Ground-state phase diagram of the Ising model on the square bilayer

The infinite square bilayer consists of the integer points (x, y, z) with z = 0 or 1, with metric R² = x² + y² + z². Each site has a spin σ = ±1, and H = Σ J σᵢσⱼ − Σ h σᵢ, counting each pair once, with couplings labelled by symmetry class.

class | R² | example | pairs per site
1 | 1 | (0,0,0) to (1,0,0), Δz = 0 | 2
1′ | 1 | (0,0,0) to (0,0,1), Δz = ±1 | 1/2
2′ | 2 | (0,0,0) to (1,1,0), Δz = 0 | 2

Bound the ground-state energy per site, E₀, for all real J₁, J₁′, J₂′ and h.

With spatial averages M = ⟨σ⟩ and C = ⟨σᵢσⱼ⟩, the energy per site is E = −hM + 2J₁C₁ + (1/2)J₁′C₁′ + 2J₂′C₂′. An inequality that holds in every state of a small cluster can be averaged over all the cluster's symmetry images. That makes it a linear constraint on these moments in any configuration, periodic or not. Below, a, b, c, … are the values on a cluster's sites, in order, and brackets give the classes of their pairs. A star marks the image under reversal of all spins.

On the pair a (0,0,0), b (1,1,0) [in class 2′], L₁ = ⟨(1−a)(1−b)⟩ = 1 − 2M + C₂′ ≥ 0.
On (0,0,0), (0,0,1) [in class 1′], L₂ = ⟨(1−a)(1−b)⟩ = 1 − 2M + C₁′ ≥ 0.
On (0,0,0), (1,0,0) [in class 1], L₃ = ⟨(1−a)(1−b)⟩ = 1 − 2M + C₁ ≥ 0.
On the right triangle a (0,0,0), b (1,0,0), c (0,1,0) [ab, ac in class 1; bc in 2′], ⟨(b+c−a)²⟩ = 3 − 4C₁ + 2C₂′ ≥ 1, as the sum is odd, so L₄ = 1 − 2C₁ + C₂′ ≥ 0.
On the square a (0,0,0), b (1,0,0), c (0,1,0), d (1,1,0) [ab, ac, bd, cd in 1; ad, bc in 2′], ⟨(a+b+c+d−1)²⟩ = 5 − 8M + 8C₁ + 4C₂′ ≥ 1, so L₅ = 1 − 2M + 2C₁ + C₂′ ≥ 0.

These and their starred images, with the obvious 1 − C₁′ ≥ 0 and 1 − C₂′ ≥ 0, enclose a polytope with 11 vertices, listed here up to reversal. As E is linear, its least value at a vertex bounds E₀ from below.

vertex | k with Lₖ = 0 | M | C₁ | C₁′ | C₂′ | E
I | 1, 2, 3, 4 | 1 | 1 | 1 | 1 | (4J₁ + J₁′ + 4J₂′ − 2h)/2
II | 2, 2*, 4 | 0 | 1 | −1 | 1 | (4J₁ − J₁′ + 4J₂′)/2
III | 1, 1*, 4, 5, 5* | 0 | 0 | 1 | −1 | (J₁′ − 4J₂′)/2
IV | 1, 1*, 2, 2*, 4, 5, 5* | 0 | 0 | −1 | −1 | (−J₁′ − 4J₂′)/2
V | 3, 3*, 5, 5* | 0 | −1 | 1 | 1 | (J₁′ + 4J₂′ − 4J₁)/2
VI | 2, 2*, 3, 3*, 5, 5* | 0 | −1 | −1 | 1 | (4J₂′ − 4J₁ − J₁′)/2
VII | 1, 3, 5 | 1/2 | 0 | 1 | 0 | (J₁′ − h)/2
VIII | 1, 2, 3, 5 | 1/2 | 0 | 0 | 0 | −h/2

Periodic structures realize these:
I: σ = +1 everywhere.
II: σ = −1 only where z ≡ 0 mod 2 (2-site cell).
III: σ = −1 only where y ≡ 0 mod 2 (4-site cell).
IV: σ = −1 only where y + z ≡ 0 mod 2 (4-site cell).
V: σ = −1 only where x + y ≡ 0 mod 2 (4-site cell).
VI: σ = −1 only where x + y + z ≡ 0 mod 2 (4-site cell).
VII: σ = −1 only at (0,0,0), (0,0,1), with periods (2,0,0), (0,2,0) (8-site cell).
VIII: σ = −1 only at (0,0,0), (1,1,1), with periods (2,0,0), (0,2,0) (8-site cell).

As all 11 are realized, the bound is always exact. A realized vertex is a ground state wherever no adjacent vertex (in brackets) is lower, for example:
VI: 4J₁ + J₁′ ≥ h (I), 4J₁ + J₁′ + h ≥ 0 (I*), J₁ ≥ 0 (II), J₁ ≥ 2J₂′ (IV), J₁′ ≥ 0 (V), 4J₁ + J₁′ ≥ 4J₂′ + h (VIII), 4J₁ + J₁′ + h ≥ 4J₂′ (VIII*).
VII: 4J₁ + 4J₂′ ≥ h (I), h ≥ 4J₂′ (III), 4J₂′ + h ≥ 4J₁ (V), J₁′ ≤ 0 (VIII).
VIII: 4J₁ + J₁′ + 4J₂′ ≥ h (I), h ≥ J₁′ + 4J₂′ (IV), 4J₂′ + h ≥ 4J₁ + J₁′ (VI), J₁′ ≥ 0 (VII).

The last table starts from the box in which each moment has its own range, and admits the Lₖ by cluster size. It counts the region's vertices and those that a structure realizes. The searches whose results were kept took under 0.01 s, with candidate clusters and inequalities already listed.

inequalities | vertices | realized | relative volume
none | 16 | 2 | 6.62
up to 2 sites | 9 | 5 | 1.66
up to 3 sites | 9 | 7 | 1.24
up to 4 sites | 11 | 11 | 1.00